The transverse-field Ising model on a 16-site fragment of the honeycomb lattice, at Γ = 3

With Pauli matrices on 16 sites, H = C − Γ Σ Xᵢ and C = Σ J ZᵢZⱼ over 17 bonds:
J = −1 on 1–2, 2–3, 2–5, 4–5, 4–6, 5–7, 6–9, 7–8, 7–10, 8–11, 9–10, 10–12, 11–13, 12–13, 12–15, 14–15, 15–16
Bound the lowest energy E₀.

Bounds are rounded outwards (lower ones down, upper ones up), and the values g(b) are rounded down before they are summed. Errors come from the printed bounds.

C is least, −17, in 2 configurations, such as all up. So −17 − 16×3 = −65 ≤ E₀ ≤ −48, the energy with every X = 1. Give each site half of its bonds' energy, of size at most ½Σ|J|. Xᵢ anticommutes with that, so E₀ ≥ −4×√(3² + 0.5²) − 6×√(3² + 1²) − 6×√(3² + 1.5²) ≥ −51.264.

No off-diagonal element is positive, so E₀ ≥ min Hψ/ψ over configurations, for any ψ > 0 (Barta). Take ψ = r^(C/2) with r = 0.8503. If flipping site i raises C by 2bᵢ, then Hψ/ψ = Σ g(bᵢ) with g(b) = −b/2 − 3×0.8503ᵇ, which is at least −3.345 at b = 3, −3.17 at 2, −3.051 at 1, −3 at 0, −3.029 at −1, −3.15 at −2, −3.38 at −3. The worst configuration at each value of C:
C | configurations | down spins of the worst | Hψ/ψ
−17 | 2 | {} | 6g(3) + 6g(2) + 4g(1) ≥ −51.294
−15 | 12 | {1} | 5g(3) + 6g(2) + 4g(1) + g(−1) ≥ −50.978
−13 | 70 | {1,3} | 5g(3) + 6g(2) + 2g(1) + 3g(−1) ≥ −50.934
−11 | 330 | {2} | 4g(3) + 6g(2) + 3g(1) + 2g(−1) + g(−3) ≥ −50.991
−9 | 1150 | {2,14} | 3g(3) + 6g(2) + 3g(1) + 3g(−1) + g(−3) ≥ −50.675
−7 | 3082 | {1,3,5} | 3g(3) + 5g(2) + 3g(1) + g(0) + 2g(−1) + 2g(−3) ≥ −50.856
−5 | 6302 | {2,15} | 2g(3) + 6g(2) + 2g(1) + 4g(−1) + 2g(−3) ≥ −50.688
−3 | 9810 | {1,3,5,6} | 3g(3) + 3g(2) + 3g(1) + g(0) + 2g(−1) + 2g(−2) + 2g(−3) ≥ −50.816
−1 | 12,010 | {2,4,7} | 2g(3) + 3g(2) + 3g(1) + 2g(0) + 2g(−1) + g(−2) + 3g(−3) ≥ −50.701
1 | 12,010 | {1,3,5,6,8} | 3g(3) + g(2) + 2g(1) + 2g(0) + 3g(−1) + 3g(−2) + 2g(−3) ≥ −50.604
3 | 9810 | {2,4,7,9} | 2g(3) + 2g(2) + 2g(1) + g(0) + 3g(−1) + 3g(−2) + 3g(−3) ≥ −50.809
5 | 6302 | {1,2,3,5,6,8,10,13} | 2g(3) + 4g(1) + 2g(−1) + 6g(−2) + 2g(−3) ≥ −50.612
7 | 3082 | {1,3,5,6,8,10} | g(3) + g(2) + 3g(1) + g(0) + 2g(−1) + 4g(−2) + 4g(−3) ≥ −50.846
9 | 1150 | {1,3,5,8,10,11,13,15} | 2g(2) + 4g(0) + 4g(−1) + 6g(−3) ≥ −50.736
11 | 330 | {1,3,5,6,8,10,13} | g(3) + 2g(1) + 3g(−1) + 6g(−2) + 4g(−3) ≥ −50.954
13 | 70 | {1,3,5,8,10,13,15} | g(2) + 2g(0) + 4g(−1) + 3g(−2) + 6g(−3) ≥ −51.016
15 | 12 | {2,4,7,9,11,12,14} | g(1) + 4g(−1) + 6g(−2) + 5g(−3) ≥ −50.967
17 | 2 | {1,3,5,6,8,10,13,15} | 4g(−1) + 6g(−2) + 6g(−3) ≥ −51.296
So Barta's bound is E₀ ≥ −51.296.

The eigenvector certifies −49.43776 ≤ E₀ ≤ −49.43775. It has mean X ≈ 0.97, and weight ≈ 0.00061 on the 2 minima of C. Optimized Barta and Rayleigh bounds, with sizes counted after symmetry, and errors from that upper end relative to the 1.43775 that it gains below −48:
  log ψ ∝ C (1 parameter): −51.285 (128%) and −49.421 (1.2%)
  a weight per bond (8 parameters, 0.1 s): −51.188 (122%) and −49.421 (1.2%)
  + ZᵢZⱼ at distance 2 (19 parameters, 1 s): −49.768 (23%) and −49.43690 (0.059%)
  + all ZᵢZⱼ (50 parameters, 3 s): −49.527 (6.2%) and −49.43769 (<0.01%)
  + any function of each bᵢ (53 parameters, 4 s): −49.471 (2.3%) and −49.43774 (<0.01%)
Minimizing ⟨H⟩ subject only to ⟨O†O⟩ ≥ 0 needs no enumeration. It gives −49.470 (2.2%; 157 moments) with O spanned by 1 and single Paulis, −49.470 (2.2%; 294 moments) with bond ZZ too and −49.43822 (0.033%; 1646 moments, 2 s) with all bond strings.

The two simple lower bounds at other fields, each retuned:
Γ | anticommutation ≥ | r | Barta ≥ | E₀ ≤
0.25 | −17.55 | 0.403 | −17.75 | −17.28
1 | −23.78 | 0.6584 | −23.95 | −21.43
10 | −161.03 | 0.9514 | −161.04 | −160.42